Weighted clusters for a compass-type model on the rhombus-decorated diamond lattice, K = (−1, −1)

Spins 1/2 with Pauli matrices σ = (X, Y, Z) sit on the infinite diamond lattice with every bond replaced by two paths of two bonds. Its 3D cell has ten sites (A1, A2, B1 to B8), and B8(0,0,−1) is B8 shifted by (0,0,−1) cells. Each cell's 16 bonds form two symmetry classes:
class 1, K₁ = −1: x-bonds A1–B2, A1–B5, A1–B7, A1–B8(0,0,−1), A2–B1(−1,0,0), A2–B3, A2–B4, A2–B6 (making four-arm stars)
class 2, K₂ = −1: y-bonds A1–B1, A1–B3, A1–B4(0,0,−1), A1–B6(0,1,0); z-bonds A2–B2(−1,0,0), A2–B5(0,−1,0), A2–B7, A2–B8 (making four-arm stars)
H = Σ K σᵞᵢσᵞⱼ counts each bond once. Here γ is the bond's own axis. Bound the ground-state energy per site, e.

Bounds are rounded outwards (lower ones down, upper ones up), and a tiny safety margin can shift even round values. Gaps and percentages come from the printed numbers.

Let k₁, k₂ be the means of ⟨σᵞσᵞ⟩ over each class. Then e = −0.8 k₁ − 0.8 k₂. A symmetry that permutes the bonds' axes permutes X, Y and Z with them, by a rotation that includes time reversal if the permutation is odd. A site's half of its bonds splits by axis into anticommuting sums, with norms (2, 2) at A1 and (0.5, 0.5) at B1. Their squares add, so e ≥ −(1/5)√(2² + 2²) − (4/5)√(0.5² + 0.5²) ≥ −1.1314.

Any state bounds e from above. These repeat a unit along the given cell vectors, perhaps with commuting or disjoint gates on top, so that interval arithmetic can evaluate them on the infinite lattice.
optimized unit | repeated by | e ≤
ten unentangled spins | (1,0,0) (0,1,0) (0,0,1) | −0.8 + 10⁻⁶
ten spins with 16 commuting gates exp(−iθSᶻSᶻ), one a bond, in local axes | (1,0,0) (0,1,0) (0,0,1) | −0.8827
one 10-site cluster | (1,0,0) (0,1,0) (0,0,1) | −0.8794
one 10-site cluster joined by two 4-site gates | (1,0,0) (0,1,0) (0,0,1) | −0.8938

For Anderson's cluster bound, spread one cell's total couplings, −8 for k₁ and −8 for k₂, over the matching terms in a cluster, to make an operator W. Averaged over its symmetry copies, ⟨W⟩ = 10e in the ground state, so e ≥ λ/10 for its lowest eigenvalue λ. The weights can be tuned, and other terms added with weights that cancel over equivalent places, since neither changes that average. These are six of 45 clusters tried with tuned weights, each the best trade-off of bound and simplicity in its size range, except IV, picked as a weaker contrast:
I, a square with one of its twelve neighbours: A1, B3, A2, B7, B1
II, a square with three of its twelve neighbours: A1, B3, A2, B7, B1(−1,0,0), B4(0,0,−1), B6(0,1,0)
III, a square with four of its twelve neighbours: A1, B3, A2, B7, B4(0,0,−1), B6(0,1,0), B5, B8(0,0,−1)
IV, A1 with four of its eight neighbours and four further sites: A1, B1, B3, B4(0,0,−1), B6(0,1,0), A2, A2(1,0,0), A2(0,1,0), A2(0,0,−1)
V, A1 with seven of its eight neighbours and three further sites: A1, B3, B4(0,0,−1), B6(0,1,0), B5, B7, B8(0,0,−1), B2, A2, A2(0,1,0), A2(0,0,−1)
VI, A1 with its eight neighbours and four further sites: A1, B1, B3, B4(0,0,−1), B6(0,1,0), B2, B5, B7, B8(0,0,−1), A2, A2(1,0,0), A2(0,1,0), A2(0,0,−1)

The table has certified lower bounds on e, with the number of free weights in brackets. The gap is from a row's best bound to the best trial state's energy, relative to that energy's magnitude, 0.8938.
cluster | sites | bonds by class | equal weights | tuned weights | added pair terms | added four-site terms | gap | seconds
I | 5 | 2+3 | −1.0743 | −1.0667 (3) | −1.0667 (11) | −1.0667 (19) | 19% | <0.1
II | 7 | 3+4 | −1.1091 | −1.0281 (4) | −1.0078 (20) | −1.0023 (34) | 12% | 0.3
III | 8 | 4+4 | −1.0386 | −1.0169 (4) | −0.9767 (29) | not run | 9.3% | 0.3
IV | 9 | 4+4 | −1.1314 | none free | −1.1314 (1) | none free | 27% | 0.2
V | 11 | 7+6 | −0.9842 | −0.9653 (3) | −0.9636 (20) | not run | 7.8% | 1
VI | 13 | 8+8 | −0.9669 | −0.9485 (2) | −0.9485 (8) | not run | 6.1% | 5
On VI, tuned weights close 25% of the gap from −0.9669 and added pair terms none. The 8 sites of III beat the 9 of IV by 0.1547.

Number the sites of VI from 1 to 13. Each row's terms share its weight evenly.
for | terms | equal weight | mean in a ground state of that W | tuned weight
k₁ | 1–6, 1–7, 1–8, 1–9 | −4 | 0.543 | −5.3
k₁ | 2–11, 3–10, 4–13, 5–12 | −4 | 0.665 | −2.7
k₂ | 1–2, 1–3, 1–4, 1–5 | −4 | 0.543 | −5.3
k₂ | 6–11, 7–12, 8–10, 9–13 | −4 | 0.665 | −2.7
Equal weights let k₂ be 0.543 on 1–2 but 0.665 on the equivalent 6–11. Tuning gives these two terms the weights −1.3 and −0.68, and both means become 0.593 in a mixture of the tuned W's lowest states. With these rounded weights, interval Cholesky factorization proves W ≥ −9.4843, so e ≥ −0.9485.

So −0.9485 ≤ e ≤ −0.8938, which is 0.0938 to 0.1485 below the unentangled state's −0.8. Diagonalizing 10 sites with periods (1,0,0) (0,1,0) (0,0,1) gives an uncertified −0.9129.
uncertified mean | optimum of cluster VI | best trial state | difference × coefficient in e
k₁ | 0.5928 | 0.8329 | −0.1921
k₂ | 0.5928 | 0.2844 | 0.2467
The last column adds up to 0.0546, which differs from cluster VI's gap of 0.0547 owing to rounding.

Retuning cluster V, without added terms, at other values of K₂ gives these bounds, beside its uncertified means:
K₂ | e ≥ | k₁ | k₂
−1.75 | −1.4630 | 0.19 | 0.94
−1.5 | −1.2788 | 0.25 | 0.90
−1.25 | −1.1065 | 0.37 | 0.81
−0.75 | −0.8778 | 0.86 | 0.32
−0.5 | −0.8305 | 0.95 | 0.17
0 | −0.8001 | 1.00 | 0.00
Used as a trial state at another K₂, the original ground state has energy e + (0.8 k₂)(K₂ + 1), which can't be below that row's bound. Since e ≤ −0.8938, K₂ = −0.5 gives k₂ ≥ (−0.8305 + 0.8938)/0.4 ≥ 0.158 and K₂ = −1.75 gives k₂ ≤ (−1.4630 + 0.8938)/(−0.6) ≤ 0.949.